Inner projections for two particles on a sphere around a magnetic monopole, with Lorentzian repulsion

Two charged particles on a sphere that is pierced evenly by two flux quanta have H = ½(π₁² + π₂²) + V, with V = 20/(0.25 + r²) along the chord r, for unit radius. The π are kinetic momenta, every Landau level is kept, and there is no Zeeman term. E is the lowest level with total angular momentum 0, whose states are spatially symmetric.

Bounds are rounded outwards (lower ones down, upper ones up). Gaps come from the printed numbers.

Write the state as f(r) times the free state in the lowest Landau level. On f, H = 1 + K + V, and means ⟨…⟩ have the weight r⁵ on [0, 2]. Here Krᵏ = ¼k(k + 6) rᵏ − k(k + 4) rᵏ⁻², so Kr² = −12 + 4r² and Kr³ = −21r + (27/4)r³. Its levels are 0, 4, 10, 18, … ⟨Krᵏ⟩ = 0 and ⟨r⟩ = 12/7 give ⟨r²⟩ = 3, ⟨r³⟩ = 16/3, ⟨r⁴⟩ = 48/5, ⟨r⁵⟩ = 192/11, ⟨r⁶⟩ = 32, ⟨r⁷⟩ = 768/13 and ⟨r⁸⟩ = 768/7.

Schwarz's inequality gives V ≥ |g⟩⟨g|/⟨g²/V⟩ for any g. Choosing g = (K − ε)f makes this weaker repulsion solvable: it lifts as many of K's levels above ε as the quadratic form G = ⟨fg⟩ + ⟨g²/V⟩ has negative directions. Try f = 1, with Kf = 0 and 1/V = (0.25 + r²)/20:
⟨(0.25 + r²)f²⟩ = ⟨1/4 + r²⟩ = 1/4 + 3 = 13/4.
So G = (13/80)ε² − ε, negative from 0 to 6.154. K's next level is 4, so this proves only E − 1 ≥ 4.

At ε = 6.006, two levels must be lifted:
f = 1 − 0.165r² − 0.0788r³
g = −4.026 + 1.6548r + 0.33099r² − 0.0586272r³
⟨fg⟩ ≈ −0.1949
⟨g²/V⟩ ≈ 0.05743;
f = 1 + 5.23r² + 4.86r³
g = −68.766 − 102.06r − 10.49138r² + 3.61584r³
⟨fg⟩ ≈ −11250.0837
⟨g²/V⟩ ≈ 11250.0777.
G ≈ [[−0.13747, 0.000519], [0.000519, −0.0060]] is negative definite, so E − 1 ≥ 6.006. Bazley's projection on 1, 2, 4 and 8 of K's eigenfunctions gives 4.000, 6.0039, 6.0059984 and 6.006003916.

Building f from the first n of 1, r², r³, …, with Rayleigh–Ritz in the same, encloses E − 1. Gaps are relative to V's shift of this level, about 6.01.
n | lower | upper | gap | time
2 | 6.0039 | 6.0113 | 0.12% | 9 ms
3 | 6.0060030 | 6.0060047 | 2.8×10⁻⁵% | 60 ms
4 | 6.006003886 | 6.006003952 | 1.1×10⁻⁶% | 10 ms
So, with Bazley's lower bound, 7.006003916 ≤ E ≤ 7.006003952.